Two-electron density-matrix bounds for SnN, (9e, 8o)

The bond length is set to 1.98 Å. H is the Coulomb Hamiltonian of 9 electrons in the 8 natural orbitals of a ²A₁ CASSCF/def2-TZVP (core potential on Sn) solution, with 10 inner orbitals (5 a₁, 1 a₂, 2 b₁, 2 b₂) kept full. This finite model is defined by its integrals in double precision, and its lower bounds say nothing about the continuum.

Orbitals (C2v labels; main atomic weights):
1 (a₁): σ; N 2s 64%, Sn 5s 25%
2 (a₁): σ*; Sn 5s 61%, N 2s 22%
3 (b₁), 4 (b₂): π; N 2p 67%, Sn 5p 32%
5 (a₁): σ; N 2p 72%, Sn 5p 17%
6 (b₁), 7 (b₂): π*; Sn 5p 62%, N 2p 33%
8 (a₁): σ*; Sn 5p 59%, N 2p 17%

The determinant Φ with occupations |22221000⟩ and unpaired spins up lies at −267.6623 hartree. E is H's lowest doublet eigenvalue, in millihartree (mEh) from there, and −E will be called the correlation energy. How closely does each positivity condition bound E, and what does it forbid?

Energy bounds are rounded outwards (lower ones down, upper ones up). The gaps and percentages that follow come from the printed numbers, and are rounded down where marked ≥.

⟨H⟩ is linear in the one- and two-electron density matrices (the moments), so its minimum under conditions that every state obeys is a lower bound, here certified in interval arithmetic. The minimizing moments are called the optimum. With annihilators a, occupations n = a†a and their total N, ⟨B†B⟩ ≥ 0 for any linear combination B of monomials aa (D), a†a† (Q) or a†a (G). For aaa (T1) or a†aa (T2), the three-electron terms cancel in ⟨B†B + BB†⟩ ≥ 0. With S_z = S = 1/2, the sum rules are ⟨X(N↑ − 5)⟩ = ⟨X(N↓ − 4)⟩ = ⟨XS₊⟩ = 0 for X = 1 or a†a. They fix 10 ↑↑, 20 ↑↓ and 6 ↓↓ electron pairs, and 3, 12 and 6 hole pairs. The 876 distinct moments fill blocks of these sizes.
operators | A₁ | A₂ | B₁ | B₂
D, Q, ΔS_z = 0 | 24 | 8 | 16 | 16
D, Q, ΔS_z = ±1 | 8 | 4 | 8 | 8
G, ΔS_z = 0 | 48 | 16 | 32 | 32
G, ΔS_z = ±1 | 24 | 8 | 16 | 16
T1, ΔS_z = ±1/2 | 64 | 48 | 56 | 56
T1, ΔS_z = ±3/2 | 12 | 16 | 14 | 14
T2, ΔS_z = ±1/2 | 224 | 144 | 184 | 184
T2, ΔS_z = ±3/2 | 64 | 48 | 56 | 56

H couples Φ by V = 219 mEh to a function with occupations |22111110⟩ that lies Δ = 724 above it, so those two alone reach about Δ/2 − √(V² + Δ²/4) = −61. Full CI (616 ²A₁ functions) gives a state Ψ with the leading weights |22221000⟩ 0.831, |22111110⟩ 0.030, |22021200⟩ 0.029, |22201020⟩ 0.029, |22121100⟩ 0.011, |22211010⟩ 0.011 and occupations 1.985, 1.963, 1.863, 1.863, 1.005, 0.142, 0.142, 0.038. Another doublet lies only about 15 mEh higher, so an optimum may resemble a mixture of states more than Ψ. Ψ proves E ≤ −160.97 and is numerically exact, so a lower bound's gap to that is its own slack. Among cheaper upper bounds, CISD (79 functions) gives −137, CISDT (258 functions) gives −147.0 and CISDTQ (478 functions) gives −159.00, with excitations counted by orbital occupations.

In the ladder, Pauli caps each spin orbital at one electron. An eigenvalue is the least value of a condition's mean square over B with coefficients of norm 1, and the last column has those below −10⁻⁵ of the next two conditions, at each optimum.
conditions | E ≥ | gap | gap over −E | seconds | eigenvalues
D | −5753 | 5592.03 | 3474% | 0.5 | Q −3.4, G −16
D+Pauli | −4107 | 3946.03 | 2451% | 0.5 | Q −0.99, G −5.4
DQ | −1438 | 1277.03 | 793% | 0.6 | G −2.3, T1 −0.47
DG | −227.2 | 66.23 | 41% | 0.6 | Q −0.12, T1 −0.12
DQG | −188.6 | 27.63 | 17% | 0.7 | T1 −0.022, T2 −0.027
DQG+T1 | −177.61 | 16.64 | 10% | 1.4 | T2 −0.012
DQG+T2 | −163.41 | 2.44 | 1.5% | 9.0 | –
DQG+T1+T2 | −163.41 | 2.44 | 1.5% | 8.5 | –

D alone lets orbital 2 [σ*] hold 4.15 electrons, and Pauli closes 29% of the D gap.

The D+Pauli optimum violates Q, for example on orbitals 1 [σ] and 2 [σ*]. Take B₁ = a†₁↑a†₁↓ and B₂ = a†₂↑a†₂↓.
rounded mean of | Ψ | D+Pauli
B₁†B₁ = (1−n₁↑)(1−n₁↓) = 1 − n₁↑ − n₁↓ + n₁↑n₁↓ | 0.002 | 0.566
B₂†B₂ = (1−n₂↑)(1−n₂↓) = 1 − n₂↑ − n₂↓ + n₂↑n₂↓ | 0.005 | −0.089
B₁†B₂ = a₁↓a₁↑a†₂↑a†₂↓ = a†₂↑a†₂↓a₁↓a₁↑ | 0.002 | −1.130
The last column's −0.089 for B₂ is already impossible, and the cross term makes it worse. For B = B₁ + B₂, ⟨B†B⟩ = 0.566 − 0.089 − 2×1.130 = −1.783, against 0.011 in Ψ. In all, Q closes 68% of the D+Pauli gap. Imposing this 2×2 block alone gives E ≥ −4043, or 2.4% of the gain from Q. All of Q on these 2 orbitals gives E ≥ −3985, or 4.6% of that gain.

The DQ optimum violates G, for example on orbitals 3 [π] and 6 [π*]. For B = a†₃↓a₆↓, B†B = (1−n₃↓)n₆↓ = n₆↓ − n₃↓n₆↓ has the mean 0.060 in Ψ, but −0.675 in that optimum. In all, G closes 98% of the DQ gap. Imposing this inequality alone gives E ≥ −1429, or 0.7% of the gain from G. All of G on these 2 orbitals gives E ≥ −1419, or 1.5% of that gain.

The DG optimum violates Q, for example on orbitals 3, 4 [π]. For B = a†₃↓a†₄↓, B†B = (1−n₃↓)(1−n₄↓) = 1 − n₃↓ − n₄↓ + n₃↓n₄↓ has the mean 0.010 in Ψ, but −0.011 in that optimum. In all, Q closes 58% of the DG gap. Imposing this inequality alone gains next to nothing. All of Q on these 2 orbitals gains next to nothing.

The DQG optimum violates T1, for example on orbitals 3 [π] and 6 [π*]. For B = a₆↑a₃↓a₃↑ (braces are anticommutators), {B†, B} = n₃↑n₃↓n₆↑ + (1−n₃↑)(1−n₃↓)(1−n₆↑) = 1 − n₃↑ − n₃↓ − n₆↑ + n₃↑n₃↓ + n₃↑n₆↑ + n₃↓n₆↑ has the mean 0.003 in Ψ, but −0.009 in that optimum. In all, T1 closes 40% of the DQG gap. Imposing this inequality alone gains next to nothing. All of T1 on these 2 orbitals gains next to nothing.

The DQG optimum violates T2, for example on orbitals 4 [π] and 6, 7 [π*]. For B = a†₆↑a₇↓a₄↓, {B†, B} = n₄↓(1−n₆↑)n₇↓ + (1−n₄↓)n₆↑(1−n₇↓) = n₆↑ − n₄↓n₆↑ + n₄↓n₇↓ − n₆↑n₇↓ has the mean 0.004 in Ψ, but −0.013 in that optimum. In all, T2 closes 91% of the DQG gap. Imposing this inequality alone gains next to nothing. All of T2 on these 3 orbitals gives E ≥ −188.3, or 1.2% of the gain from T2.

The DQG+T1 optimum violates T2, for example on orbitals 3, 4 [π] and 6, 7 [π*]. Take B₁ = a†₄↓a₇↑a₆↑, B₂ = a†₄↓a₇↑a₃↑ and B₃ = a†₇↓a₇↑a₆↑.
rounded mean of | Ψ | DQG+T1
{B₁†, B₁} = (1−n₄↓)n₆↑n₇↑ + n₄↓(1−n₆↑)(1−n₇↑) = n₄↓ − n₄↓n₆↑ − n₄↓n₇↑ + n₆↑n₇↑ | 0.8559 | 0.7841
{B₂†, B₂} = n₃↑(1−n₄↓)n₇↑ + (1−n₃↑)n₄↓(1−n₇↑) | 0.0796 | 0.0907
{B₃†, B₃} = n₆↑n₇↑(1−n₇↓) + (1−n₆↑)(1−n₇↑)n₇↓ | 0.0163 | 0.0075
{B₁†, B₂} = [(1−n₄↓)n₇↑ − n₄↓(1−n₇↑)]a†₆↑a₃↑ = −(n₄↓ − n₇↑)a†₆↑a₃↑ | −0.0374 | −0.0415
{B₁†, B₃} = −[n₆↑n₇↑ − (1−n₆↑)(1−n₇↑)]a†₇↓a₄↓ = (1 − n₆↑ − n₇↑)a†₇↓a₄↓ | −0.0443 | −0.0488
{B₂†, B₃} = [n₇↑ + (1−n₇↑)]a†₃↑a†₇↓a₆↑a₄↓ = a†₃↑a†₇↓a₆↑a₄↓ | −0.0207 | −0.0240
For B = B₁ + 3B₂ + 9B₃, the last column gives ⟨B†B + BB†⟩ = 0.7841 + 9×0.0907 + 81×0.0075 − 6×0.0415 − 18×0.0488 − 54×0.0240 = −0.2155, against 0.7530 in Ψ. In all, T2 closes 85% of the DQG+T1 gap. Imposing this 3×3 block alone gives E ≥ −177.56, or 0.4% of the gain from T2. All of T2 on these 4 orbitals gives E ≥ −176.88, or 5.1% of that gain.

The optima's moments, here and above, are uncertified. In this selection, n with no arrow counts both spins, and S is an orbital's spin.
rounded mean of | Ψ | DQG+T1+T2 | DQG+T1 | DQG | DQ
n₁ | 1.985 | 1.984 | 1.979 | 1.973 | 1.497
n₂ | 1.963 | 1.962 | 1.953 | 1.942 | 1.382
n₃, n₄ | 1.863 | 1.852 | 1.789 | 1.714 | 1.131
n₅ | 1.005 | 1.015 | 1.129 | 1.291 | 1.142
n₆, n₇ | 0.142 | 0.148 | 0.156 | 0.153 | 0.917
n₈ | 0.038 | 0.040 | 0.049 | 0.060 | 0.881
a†₆↑a†₆↓a₃↓a₃↑ | −0.176 | −0.178 | −0.178 | −0.169 | −0.370
a†₆↑a†₆↓a₂↓a₂↑ | −0.041 | −0.042 | −0.061 | −0.081 | −0.054
a†₈↑a†₈↓a₁↓a₁↑ | −0.034 | −0.035 | −0.045 | −0.053 | 0.081
S₃·S₆ | −0.022 | −0.020 | −0.022 | −0.019 | 0.591
S₃·S₄ | −0.017 | −0.018 | −0.020 | −0.028 | −0.009

So −163.41 ≤ E ≤ −160.97. CISD provably holds at least 137/188.6 ≥ 72.6% of the correlation energy by DQG, and 137/163.41 ≥ 83.8% by DQG+T1+T2.